Euler–Rayleigh sums for a confined well on the line

(a) A particle on the line is kept in |x| < 1, with ∂ψ/∂n = −4ψ at |x| = 1. It has H = p² − λv, with ħ = 1 and v = (1 − |x|)². Enclose the coupling λ₁ above which it has a negative level. Also bound the next such coupling λ₂ with the same symmetry.
(b) Enclose the coupling λ₁ above which it has a negative level among odd states. The rest is as in (a).

Bounds are rounded outwards (lower ones down, upper ones up). Gaps and percentages come from the rounded numbers as printed.

(a) The lowest state f is even, so work on 0 < x < 1. The wall sets f′(1) = −4f(1). The regular solution of −f″ = λvf is Σ(−λ)ᵏfₖ, with f₀ = 1, and each xⁿ in vfₖ puts xⁿ⁺²/((n + 1)(n + 2)) into fₖ₊₁. With cₖ = fₖ(1) + fₖ′(1)/4, Σ(−λ)ᵏcₖ is entire of order ½ and equals Π(1 − λ/λⱼ). Newton's identities give sₖ = Σλⱼ⁻ᵏ, and sₖ^(−1/k) < λ₁ < sₖ₋₁/sₖ.

Order 1:
  f₁ = x²/2 − x³/3 + x⁴/12
  c₁ = 3/4 − 7/12 + 1/6 = 1/3
  s₁ = c₁ = 1/3
so λ₁ ≥ 3.

Order 2:
  f₂ = x⁴/24 − x⁵/15 + x⁶/24 − x⁷/84 + x⁸/672
  c₂ = 1/12 − 3/20 + 5/48 − 11/336 + 1/224 = 31/3360
  s₂ = c₁s₁ − 2c₂ = 1/9 − 31/1680 = 467/5040
so λ₁ ≥ 3.2851 and λ₁ ≤ 3.5975.

Order 3:
  f₃ = x⁶/720 − x⁷/280 + 13x⁸/3360 − 17x⁹/7560 + x¹⁰/1344 − x¹¹/7392 + x¹²/88704
  c₃ = 1/288 − 11/1120 + 13/1120 − 221/30240 + 1/384 − 5/9856 + 1/22176 = 61/665280
  s₃ = c₁s₂ − c₂s₁ + 3c₃ = 467/15120 − 31/10080 + 61/221760 = 3737/133056
so λ₁ ≥ 3.2898 and λ₁ ≤ 3.29912.

So 3.28980 ≤ λ₁ ≤ 3.29912, a gap of 0.28% of λ₁ itself. Numerically (uncertified) λ₁ ≈ 3.289954. On the same scale the lower bounds 3.00000, 3.28510 and 3.28980 miss it by 8.8%, 0.15% and 0.0047%, and the upper bounds 3.59750 and 3.29912 by 9.3% and 0.28%.

Removing the first term from s₂, which works best, gives λ₂ ≥ (467/5040 − 1/3.29912²)^(−1/2) ≥ 35.7, against about 65.1 (uncertified).

(b) Writing ψ = xf(|x|) makes f a radial function in 3 dimensions, with ∇²f = f″ + 2f′/x and weight x². Below, x stands for |x|. The wall sets f′(1) = −5f(1). The regular solution of −∇²f = λvf is Σ(−λ)ᵏfₖ, with f₀ = 1, and each xⁿ in vfₖ puts xⁿ⁺²/((n + 2)(n + 3)) into fₖ₊₁. With cₖ = fₖ(1) + fₖ′(1)/5, Σ(−λ)ᵏcₖ is entire of order ½ and equals Π(1 − λ/λⱼ).

Order 1:
  f₁ = x²/6 − x³/6 + x⁴/20
  c₁ = 7/30 − 4/15 + 9/100 = 17/300
  s₁ = c₁ = 17/300
so λ₁ ≥ 17.64.

Order 2:
  f₂ = x⁴/120 − x⁵/60 + 11x⁶/840 − x⁷/210 + x⁸/1440
  c₂ = 3/200 − 1/30 + 121/4200 − 2/175 + 13/7200 = 43/50400
  s₂ = c₁s₁ − 2c₂ = 289/90000 − 43/25200 = 79/52500
so λ₁ ≥ 25.77 and λ₁ ≤ 37.66.

Order 3:
  f₃ = x⁶/5040 − x⁷/1680 + 23x⁸/30240 − x⁹/1890 + 47x¹⁰/221760 − 31x¹¹/665280 + x¹²/224640
  c₃ = 11/25200 − 1/700 + 299/151200 − 1/675 + 47/73920 − 31/207900 + 17/1123200 = 503/86486400
  s₃ = c₁s₂ − c₂s₁ + 3c₃ = 1343/15750000 − 731/15120000 + 503/28828800 = 91843/1689187500
so λ₁ ≥ 26.396 and λ₁ ≤ 27.676.

So 26.396 ≤ λ₁ ≤ 27.676, a gap of 4.8% of λ₁ itself. Numerically (uncertified) λ₁ ≈ 26.4835. On the same scale the lower bounds 17.640, 25.770 and 26.396 miss it by 33%, 2.7% and 0.33%, and the upper bounds 37.660 and 27.676 by 42% and 4.5%.

Removing the first term from s₂, which works best, gives λ₂ ≥ (79/52500 − 1/27.676²)^(−1/2) ≥ 70.8, against about 126.7 (uncertified).